Moment hierarchy for the spin-1/2 XY model on a bond-depleted checkerboard lattice, J = (1, 1)

Spins 1/2 with Pauli matrices X, Y, Z sit on an infinite checkerboard lattice with 1/2 of its bonds removed. Its 2D cell has four sites (A1, A2, B1, B2), and B1(−1,−1) is B1 shifted by (−1,−1) cells. Each cell's six bonds form two symmetry classes:
class 1, J₁ = 1: A1–B1, A1–B1(−1,−1), A2–B2, A2–B2(1,−1) (making chains)
class 2, J₂ = 1: A1–A2, A1–A2(0,1) (making chains)
H = Σ J (XᵢXⱼ + YᵢYⱼ) counts each bond once. Bound the ground-state energy per site, e.

Bounds and proved ranges are rounded outwards (lower ends down, upper ends up). Gaps and percentages come from the printed numbers.

Let t₁, t₂ be the means of ⟨XX + YY⟩ over each class. Then e = t₁ + 0.5 t₂. Averaged over spin rotations about z, a bond has ⟨XX⟩ = ⟨YY⟩ = t/2. Squares give a first bound. Products are symmetrized, so that anticommuting strings cancel, and a string outside H is bounded by ±1.
Call A1 site 0 and B1, B1(−1,−1), A2, A2(0,1) sites 1 to 4, with T₁ = X₀X₁+X₀X₂+Y₀Y₁+Y₀Y₂ and T₂ = X₀X₃+X₀X₄+Y₀Y₃+Y₀Y₄. For V = 4.8 + T₁ + 0.5 T₂,
  0 ≤ V² = 23.04 + 9.6 T₁ + 4.8 T₂ + T₁² + T₁T₂ + 0.25 T₂².
On average T₁ = 2t₁, T₂ = 2t₂, T₁² ≤ 12, T₁T₂ ≤ 8 and T₂² ≤ 12, so 19.2 t₁ + 9.6 t₂ ≥ −46.04.
Multiplying by 5/96 gives e ≥ −2.3980.

Any state bounds e from above. These repeat a unit along the given cell vectors, perhaps with commuting or disjoint gates on top, so that interval arithmetic can evaluate them on the infinite lattice.
optimized unit | repeated by | e ≤
four unentangled spins | (1,0) (0,1) | −1.5 + 10⁻⁶
four spins with 6 commuting gates exp(−iθSᶻSᶻ), one a bond, in local axes | (1,0) (0,1) | −1.6559
one 16-site cluster | (2,1) (0,2) | −1.6213
one 16-site cluster joined by four 4-site gates | (2,1) (0,2) | −1.6714

The matrix ⟨P†Q⟩ over any list of operators is positive semidefinite in every state. A ground state averaged over symmetries keeps its energy, so entries can be equated under translations and 4 point operations, and many vanish or coincide by spin symmetries and time reversal. Optimizing over the remaining entries, or moments, is a semidefinite program, whose dual certificate is verified in interval arithmetic. Lists are centred on A1 and B1, with 1 included, and reach is the sum of an operator's sites' distances from the centre, in bonds. For example, with A1, B1, A2, B1(−1,−1) as sites 0 to 3, the matrix's real part includes
P \ Q | X₀ | X₁ | X₂ | iZ₀Y₂ | iZ₀Y₃
X₀ | 1 | (1/2)t₁ | (1/2)t₂ | (1/2)t₂ | (1/2)t₁
X₁ | (1/2)t₁ | 1 | ⟨X₁X₂⟩ | 0 | 0
X₂ | (1/2)t₂ | ⟨X₁X₂⟩ | 1 | −⟨Z₀Z₂⟩ | 0
iZ₀Y₂ | (1/2)t₂ | 0 | −⟨Z₀Z₂⟩ | 1 | ⟨Y₂Y₃⟩
iZ₀Y₃ | (1/2)t₁ | 0 | 0 | ⟨Y₂Y₃⟩ | 1

rung | operators added (how many at each centre) | moments | e ≥ | relative gap to −1.6714 | uncertified t₁, t₂ | seconds
1 | X, Y, Z to reach 1 (15+9); H's own bond strings to reach 1 (8+4) | 14 | −2.1214 | 27% | −1.41, −1.41 | <0.1
2 | X, Y, Z to reach 3 (87+69); H's own bond strings to reach 3 (24+16) | 220 | −2.1214 | 27% | −1.41, −1.41 | <0.1
3 | other Pauli strings on bonds to reach 3 (84+56) | 452 | −1.7623 | 5.4% | −1.23, −1.06 | 0.1
4 | products of spins two steps apart to reach 2 (126+63) | 1088 | −1.7374 | 3.9% | −1.22, −1.04 | 0.5
5 | three-spin products to reach 2 (162+27) | 1352 | −1.7318 | 3.6% | −1.21, −1.03 | 1
6 | X, Y, Z to reach 4 (165+135); H's own bond strings to reach 5 (56+44); other Pauli strings on bonds to reach 5 (196+154) | 4287 | −1.7141 | 2.6% | −1.20, −1.03 | 15
Three-spin products live on connected triples.

Starting from rung 5's −1.7318, each group of operators is either dropped or extended by one shell, and the extensions' gains were used to choose rung 6:
operators | e ≥ if dropped | next reach (how many) | moments | e ≥ if extended
X, Y, Z | −1.7565 | 4 (165+135) | 2469 | −1.7209
H's own bond strings | −1.7319 | 5 (56+44) | 1843 | −1.7312
other Pauli strings on bonds | −1.7442 | 5 (196+154) | 2666 | −1.7205
products of spins two steps apart | −1.7446 | not run | – | –
three-spin products | −1.7374 | 3 (378+189) | 2001 | −1.7273
Dropping X, Y, Z costs most, 0.0247 or 41% of that rung's gap. Of the extensions that were run, that of other Pauli strings on bonds gains most, 0.0113 or 19% of that rung's gap.

Rung 6 raises the −2.3980 worked out above to −1.7141, with a separate certificate that isn't printed. So −1.7141 ≤ e ≤ −1.6714, which is 0.1714 to 0.2141 below the unentangled state's −1.5. Quantum Monte Carlo on 1024 sites at temperature 1/10 gives an uncertified −1.6803 ± 0.0005, 79% of the way from the lower bound to the upper. Minimizing and maximizing a mean under rung 5 and e ≤ −1.6714 bounds it too.
symmetry-averaged mean | rung 6, uncertified | best trial state | proved range
t₁ | −1.201 | −1.162 | −1.297 to −1.070
t₂ | −1.026 | −1.019 | −1.201 to −0.750
XX on A1–B2 (2 steps) | 0.448 | not run | 0.300 to 0.556
XX on A1–A1(0,1) (2 steps) | 0.420 | not run | 0.167 to 0.552
XX on A1–B1(−1,0) (3 steps) | −0.434 | not run | −0.596 to −0.129
XX on A1–A2(1,0) (3 steps) | −0.410 | not run | −0.569 to −0.168
XX on A1–A1(1,0) (4 steps) | 0.412 | not run | not run

At other values of J₂, rung 5 and a state with commuting gates, its repeating unit and angles chosen afresh for each row, give these bounds, beside the rung's uncertified means:
J₂ | e ≥ | e ≤ | relative gap | t₁ | t₂ | XX on A1–B2
0.25 | −1.3907 | −1.3046 | 6.6% | −1.30 | −0.70 | 0.33
0.5 | −1.4903 | −1.4134 | 5.4% | −1.27 | −0.87 | 0.40
0.75 | −1.6062 | −1.5313 | 4.9% | −1.24 | −0.97 | 0.44
1.25 | −1.8638 | −1.7857 | 4.4% | −1.19 | −1.08 | 0.47
1.5 | −2.0004 | −1.9193 | 4.2% | −1.17 | −1.11 | 0.48
2 | −2.2830 | −2.1947 | 4.0% | −1.13 | −1.15 | 0.48